A correlation in the hard-core lattice gas on the square lattice

The infinite square lattice has a site at each integer (x,y). Bonds join sites that differ by (1,0) or (0,1). Each site holds n = 0 or 1 particles. The Boltzmann weight has a factor (1 − nᵢnⱼ) for each bond and (1/3)^nᵢ for each site. Bound ⟨nᵢnⱼ⟩ on sites (0,0) and (1,−1), averaged over the lattice's symmetries, in any periodic Gibbs state.

Bounds are rounded outwards (lower ones down, upper ones up), and the gaps between them come from the printed numbers.

Averaging over lattice symmetries keeps a state Gibbs. In a Gibbs state any finite set of free sites has Boltzmann probabilities given its boundary (the Dobrushin–Lanford–Ruelle equations), but the boundary's distribution is unknown. So any quantity's average lies between its least and greatest conditional mean, and terms that average to zero by symmetry may be added to it first. The tables give these conditional means, with one boundary state for each distinct row of means, and in each ⟨X⟩ is the wanted average. Boundary states that break an exclusion, or leave the free sites no allowed state, cannot occur and are left out.

Let site 0 = (0,0) be free, with the boundary 1 = (1,0), 2 = (−1,0), 3 = (0,1), 4 = (0,−1). Take X = (n₁n₃ + n₁n₄ + n₂n₃ + n₂n₄)/4, Y = n₀ and V = (n₁ + n₂ + n₃ + n₄)/4. By symmetry ⟨Y⟩ = ⟨V⟩.
boundary | odds 0:1 | X | Y | V | X + (4/5)(Y − V)
0000 | 3:1 | 0 | 1/4 | 0 | 1/5
0001 | 1:0 | 0 | 0 | 1/4 | −0.200
0011 | 1:0 | 0 | 0 | 1/2 | −0.400
0101 | 1:0 | 1/4 | 0 | 1/2 | −0.150
0111 | 1:0 | 1/2 | 0 | 3/4 | −0.100
1111 | 1:0 | 1 | 0 | 1 | 1/5
X is least at 0000, 0001 and 0011, so ⟨X⟩ ≥ 0. X + (4/5)(Y − V) is greatest at 0000 and 1111, so ⟨X⟩ ≤ 1/5.

Let sites 0 = (0,0) and 1 = (0,1) be free, with the boundary 2 = (1,0), 3 = (−1,0), 4 = (0,−1), 5 = (1,1), 6 = (−1,1), 7 = (0,2). Take X = (n₀n₅ + n₀n₆ + n₁n₂ + n₁n₃)/4, Y = (n₀ + n₁)/2 and V = (n₂ + n₃ + n₅ + n₆)/4. By symmetry ⟨Y⟩ = ⟨V⟩.
boundary | odds 00:01:10 | X | Y | V | X + (5/23)(Y − V)
000000 | 3:1:1 | 0 | 1/5 | 0 | 1/23
000001 | 3:0:1 | 0 | 1/8 | 0 | 0.027
000010 | 3:0:1 | 1/16 | 1/8 | 1/4 | 0.035
000110 | 3:0:1 | 1/8 | 1/8 | 1/2 | 1/23
001001 | 1:0:0 | 0 | 0 | 0 | 0
001010 | 1:0:0 | 0 | 0 | 1/4 | −0.054
001110 | 1:0:0 | 0 | 0 | 1/2 | −0.109
X is least at 000000, 000001 and three other rows, so ⟨X⟩ ≥ 0. X + (5/23)(Y − V) is greatest at 000000 and 000110, so ⟨X⟩ ≤ 1/23.

Using every such identity gives a linear program for the boundary states' probabilities. Each row below adds one set of free sites, which replaces any that it contains. Gaps are relative to |⟨nᵢnⱼ⟩|, which is 0.0271 at the last row's midpoint.
region added | unknowns | ⟨nᵢnⱼ⟩ ≥ | ⟨nᵢnⱼ⟩ ≤ | gap | time
each single site | 6 | 0.000 | 0.200 | 738% | 0.01 s
(0,0), (0,1) | 14 | 0.000 | 0.038 | 140% | 0.02 s
(0,0), (1,0), (0,1) | 42 | 0.023 | 0.038 | 55% | 0.04 s
(0,0), (0,1), (0,2) | 79 | 0.024 | 0.038 | 52% | 0.09 s
(0,0), (1,0), (0,1), (1,1) | 52 | 0.024 | 0.038 | 52% | 0.2 s
(1,−1), (0,0), (1,0), (2,0), (1,1) | 66 | 0.024 | 0.038 | 52% | 0.04 s
(1,−1), (0,0), (1,0), (2,0), (0,1), (1,1) | 156 | 0.0247 | 0.0283 | 13% | 0.1 s
(1,−1), (2,−1), (0,0), (1,0), (2,0), (0,1), (1,1) | 99 | 0.0260 | 0.0283 | 8.5% | 0.09 s
(1,−1), (0,0), (1,0), (2,0), (0,1), (1,1), (2,1), (1,2) | 263 | 0.0260 | 0.0281 | 7.7% | 1 s
(2,−2), (1,−1), (2,−1), (3,−1), (0,0), (1,0), (2,0), (0,1), (1,1) | 764 | 0.02685 | 0.02743 | 2.1% | 15 s

In row 8, the range is [0.0000, 0.0626] from one region and its own symmetries alone, [0.0248, 0.0306] with identities between single sites and [0.0258, 0.0286] with those between pairs. With the weight (1/3)^(nᵢ) changed to w^(nᵢ), row 8 gives [0.0075, 0.0077] at w = 1/8, [0.0142, 0.0148] at w = 1/5, [0.0393, 0.0457] at w = 1/2 and [0.0507, 0.0634] at w = 2/3.